XY triangular-lattice fragment of five spins with a mode that reaches three spins

With Pauli matrices X, Y, Z, and no cut-off on the quanta, whose energy is the unit,
H = h + a†a + gV(a + a†), g = 0.3,
h = 0.25(X₁X₂ + Y₁Y₂ + X₁X₃ + Y₁Y₃ + X₂X₃ + Y₂Y₃ + X₂X₄ + Y₂Y₄ + X₂X₅ + Y₂Y₅ + X₃X₄ + Y₃Y₄ + X₄X₅ + Y₄Y₅),
V = Z₁ + Z₃ + Z₄.
Enclose the lowest energy E.

Bounds are rounded outwards (lower ones down, upper ones up). Gaps come from the printed numbers.

h has the lowest level −1.3345. With |A|² = A†A, dropping |a + gV|² leaves h − 0.09V² ≥ −1.545, where
V² = 3 + 2(Z₁Z₃ + Z₁Z₄ + Z₃Z₄).
The bound ignores the commutators
C = [h, V] = 0.5i(X₁Y₂ − Y₁X₂ − X₂Y₃ + Y₂X₃ − X₂Y₄ + Y₂X₄ + X₄Y₅ − Y₄X₅),
D = [V, C] = −X₁X₂ − Y₁Y₂ − X₂X₃ − Y₂Y₃ − X₂X₄ − Y₂Y₄ − X₄X₅ − Y₄Y₅,
C†C = 2 − 0.5(Z₁Z₂ − X₁X₃ − Y₁Y₃ − X₁X₄ − Y₁Y₄ + Z₂Z₃ + Z₂Z₄ − X₂X₅ − Y₂Y₅ − X₃X₄ − Y₃Y₄ + Z₄Z₅) + 0.5(X₁Y₂X₄Y₅ − X₁Y₂Y₄X₅ − Y₁X₂X₄Y₅ + Y₁X₂Y₄X₅ − X₂Y₃X₄Y₅ + X₂Y₃Y₄X₅ + Y₂X₃X₄Y₅ − Y₂X₃Y₄X₅).

Eigenstates have ⟨[H, Va]⟩ = ⟨(C − V)a − gV²⟩ = 0. Adding cg times this and its adjoint turns the square into |a + g(1 − c)V − gcC|², and leaves h − g²[(1 + c²)V² − c(1 − c)D + c²C†C]. Its lowest level, a lower bound on E for any c, is at least −1.532 at c = 0.05, −1.523 at 0.1, −1.520 at 0.15, −1.520 at 0.2 and −1.525 at 0.25 (near the best of eleven values tried, 20 ms in all). For c = 0.15 the operator is
h − 0.092025V² + 0.011475D − 0.002025C†C = −0.280125 + 0.238525(X₁X₂ + Y₁Y₂ + X₂X₃ + Y₂Y₃ + X₂X₄ + Y₂Y₄ + X₄X₅ + Y₄Y₅) + 0.0010125(Z₁Z₂ − X₁X₄ − Y₁Y₄ + Z₂Z₃ + Z₂Z₄ + Z₄Z₅) + 0.2489875(X₁X₃ + Y₁Y₃ + X₂X₅ + Y₂Y₅ + X₃X₄ + Y₃Y₄) − 0.18405(Z₁Z₃ + Z₁Z₄ + Z₃Z₄) − 0.0010125(X₁Y₂X₄Y₅ − X₁Y₂Y₄X₅ − Y₁X₂X₄Y₅ + Y₁X₂Y₄X₅ − X₂Y₃X₄Y₅ + X₂Y₃Y₄X₅ + Y₂X₃X₄Y₅ − Y₂X₃Y₄X₅).

The adiabatic bound works with the coordinate q = (a + a†)/2 instead. The zero-point energy of an oscillator of frequency κ gives a†a ≥ (1 − κ²)q² − (1 − κ)/2, and what is left can be minimized at each q. The lowest level of h + 0.6qV is concave in q, so it lies above its chords, and its slope is at most 1.8 in size. At q = 0, ±0.2, …, ±1.2 it is at least −1.335, −1.44, −1.575, −1.759, −2.074, −2.42, −2.768. With κ = 0.3 the worst piece is −0.69 − 1.73q + 0.91q² − 0.35, at q ≈ 0.951, so E ≥ −1.863. A finer and wider grid gives −1.862 at κ = 0.3, and a coherent state at q = 0.85 gives E ≤ −1.437.

Ritz gives −1.434 with 1 quantum, −1.466 with 2 and −1.48057 with 4. From below, E ≥ x if every 32×32 pivot Fₙ = h + n − x − (n + 1)g²VFₙ₊₁⁻¹V is positive, where a completed square shows Fₙ ≥ n/2 for large n. With that and Ritz at 16 quanta, E is in [−1.4811438, −1.4811437] (80 ms). Relative to the shift from h's level (≈ 0.147) the gaps are 43% (square), 26% (commutator) and 259% (adiabatic).

uncertified means | h | V² | D | C†C
lowest level at c = 0 | −1.18 | 3.99 | 3.40 | 2.52
at c = 0.15 | −1.19 | 3.96 | 3.28 | 2.46
Ritz state, with ⟨a†a⟩ ≈ 0.25 | −1.18 | 3.71 | 2.94 | 2.46

As g varies, with the lower bounds on the left:
g | square | commutator (c) | adiabatic (κ) | E | coherent state
0.075 | −1.343 | −1.342 (0.2) | −1.398 (0.93) | [−1.341, −1.340] | −1.337
0.15 | −1.370 | −1.365 (0.2) | −1.478 (0.85) | [−1.360, −1.359] | −1.348
0.225 | −1.425 | −1.412 (0.2) | −1.594 (0.65) | [−1.397, −1.396] | −1.370
0.3 | −1.545 | −1.520 (0.15) | −1.862 (0.3) | [−1.482, −1.481] | −1.437
0.45 | −2.423 | −2.420 (0.03) | −2.865 (0.15) | [−2.405, −2.404] | −2.398
0.6 | −3.808 | −3.805 (0.03) | −4.272 (0.1) | [−3.792, −3.791] | −3.788